Counting the levels of a power-law potential

In the continuum in three dimensions, H = −∇² + V(r) (ħ = 1, mass ½), with V(r) = r^(5/3). For E = 12, 9 and 6, limit the number N(ℓ) of levels below E with angular momentum ℓ, and the total Σ(2ℓ + 1)N(ℓ).

Limits and their constants are rounded outwards to the digits shown (lower ones down, upper ones up), before being turned into whole counts. The tables' limits and the percentages come from the printed numbers.

In t = ln r, N(ℓ) counts the levels of −d²/dt² − q below −λ², where λ = ℓ + ½ and q = r²(E − V). At E = 12, q = 12r² − r^(11/3), which peaks at r ≈ 3.1 and vanishes at 4.44. As q ≤ 51.99 ≤ 7.5², only ℓ ≤ 6 can count (Hardy). Each nodal interval needs its own share of ∫q₊^p dt, where q₊ = max(q, 0) (Bargmann for p = 1, otherwise Glaser–Martin–Grosse–Thirring):
∫q₊ dt ≈ 53.796, times 1/2, gives N ≤ 26.90/λ
∫q₊² dt ≈ 1872.6, times 3/16, gives N ≤ 351.2/λ³
∫q₊⁴ dt ≈ 3478600, times 945/8192, gives N ≤ 401300/λ⁷
∫√q₊ dt ≈ 11.642, times 2/π, gives N ≤ 7.42, as V is monotonic (Calogero–Cohn)
Solvable wells in t, with y ∝ r^b, give both limits. Morse's c + A(2y − y²) has ⌈(√A − √(λ² − c))/|b| − ½⌉ levels. A negative count means none. Interval arithmetic proves:
(a) Aimed at ℓ = 0, y = (r/3.1)² allows q ≥ −0.06 + 52(2y − y²), so N ≥ ⌈3.105 − √(λ² + 0.06)/2⌉.
(b) Aimed at ℓ = 0, y = (r/3.1)^(3/2) allows q ≤ 52(2y − y²), so N ≤ ⌈4.308 − 2λ/3⌉.
The table has the three integral limits that depend on λ, which are to be rounded down, and the lettered ones, which are to be rounded up. Then come the range that all the limits prove, Calogero and Cohn's included, and the true N from a validated node count.
ℓ | p=1 | p=2 | p=4 | (a) | (b) | proved | N
0 | 53.8 | 2810 | 51400000 | 2.82 | 3.98 | 3–4 | 3
1 | 17.94 | 105 | 23500 | 2.34 | 3.31 | 3–4 | 3
2 | 10.8 | 22.5 | 658 | 1.84 | 2.65 | 2–3 | 2
3 | 7.69 | 8.20 | 62.4 | 1.35 | 1.98 | 2 | 2
4 | 5.98 | 3.86 | 10.8 | 0.85 | 1.31 | 1–2 | 1
5 | 4.90 | 2.12 | 2.64 | 0.35 | 0.65 | 1 | 1
6 | 4.14 | 1.28 | 0.82 | −0.15 | −0.02 | 0 | 0
The total, 56, is bracketed by 3 + 9 + 10 + 14 + 9 + 11 = 56 and 4 + 12 + 15 + 14 + 18 + 11 = 74. For ℓ ≤ 6, Bargmann alone allows 344, and all the integrals 161. Numerically, as λ rises from ½, N drops at λ ≈ 2.38, 4.33 and 6.25. These have Σλ ≈ 12.96 and Σλ³ ≈ 338.8, which are 48% and 96% of their Lieb–Thirring limits, 26.90 and 351.2.

At E = 9, q = 9r² − r^(11/3), which peaks at r ≈ 2.6 and vanishes at 3.74. As q ≤ 27.61 ≤ 5.5², only ℓ ≤ 4 can count. The integrals are about 28.568, 528.09, 276660 and 8.4836, so N ≤ 14.29/λ, 99.02/λ³, 31920/λ⁷ and 5.41.
(a) Aimed at ℓ = 0, y = (r/2.6)² allows q ≥ 27(2y − y²), so N ≥ ⌈2.098 − λ/2⌉.
(b) Aimed at ℓ = 3, y = (r/2.6)^(3/2) allows q ≤ 0.61 + 27(2y − y²), so N ≤ ⌈2.965 − 2√(λ² − 0.61)/3⌉ for λ² > 0.61.
(c) Aimed at ℓ = 0, y = (r/2.5)^(3/2) allows q ≤ 28(2y − y²), so N ≤ ⌈3.028 − 2λ/3⌉.
ℓ | p=1 | p=2 | p=4 | (a) | (b) | (c) | proved | N
0 | 28.6 | 793 | 4090000 | 1.84 | none | 2.70 | 2–3 | 2
1 | 9.53 | 29.4 | 1870 | 1.34 | 2.12 | 2.03 | 2–3 | 2
2 | 5.72 | 6.34 | 52.3 | 0.84 | 1.39 | 1.37 | 1–2 | 1
3 | 4.09 | 2.31 | 4.97 | 0.34 | 0.70 | 0.70 | 1 | 1
4 | 3.18 | 1.09 | 0.86 | −0.16 | 0.02 | 0.03 | 0 | 0
The total, 20, is bracketed by 2 + 6 + 5 + 7 = 20 and 3 + 9 + 10 + 7 = 29.

At E = 6, q = 6r² − r^(11/3), which peaks at r ≈ 2.0 and vanishes at 2.93. As q ≤ 11.32 ≤ 3.5², only ℓ ≤ 2 can count. The integrals are about 11.708, 88.696, 7804.4 and 5.4310, so N ≤ 5.854/λ, 16.64/λ³, 900.3/λ⁷ and 3.46.
(a) Aimed at ℓ = 0, y = (r/2)² allows q ≥ 11(2y − y²), so N ≥ ⌈1.158 − λ/2⌉.
(b) Aimed at ℓ = 2, y = (r/2)^(3/2) allows q ≤ 0.34 + 11(2y − y²), so N ≤ ⌈1.712 − 2√(λ² − 0.34)/3⌉ for λ² > 0.34.
(c) Aimed at ℓ = 0, y = (r/1.9)^(3/2) allows q ≤ 12(2y − y²), so N ≤ ⌈1.810 − 2λ/3⌉.
ℓ | p=1 | p=2 | p=4 | (a) | (b) | (c) | proved | N
0 | 11.8 | 134 | 116000 | 0.90 | none | 1.48 | 1–2 | 1
1 | 3.91 | 4.94 | 52.7 | 0.40 | 0.80 | 0.81 | 1 | 1
2 | 2.35 | 1.07 | 1.48 | −0.10 | 0.10 | 0.15 | 0–1 | 0
The total, 4, is bracketed by 1 + 3 = 4 and 2 + 3 + 5 = 10.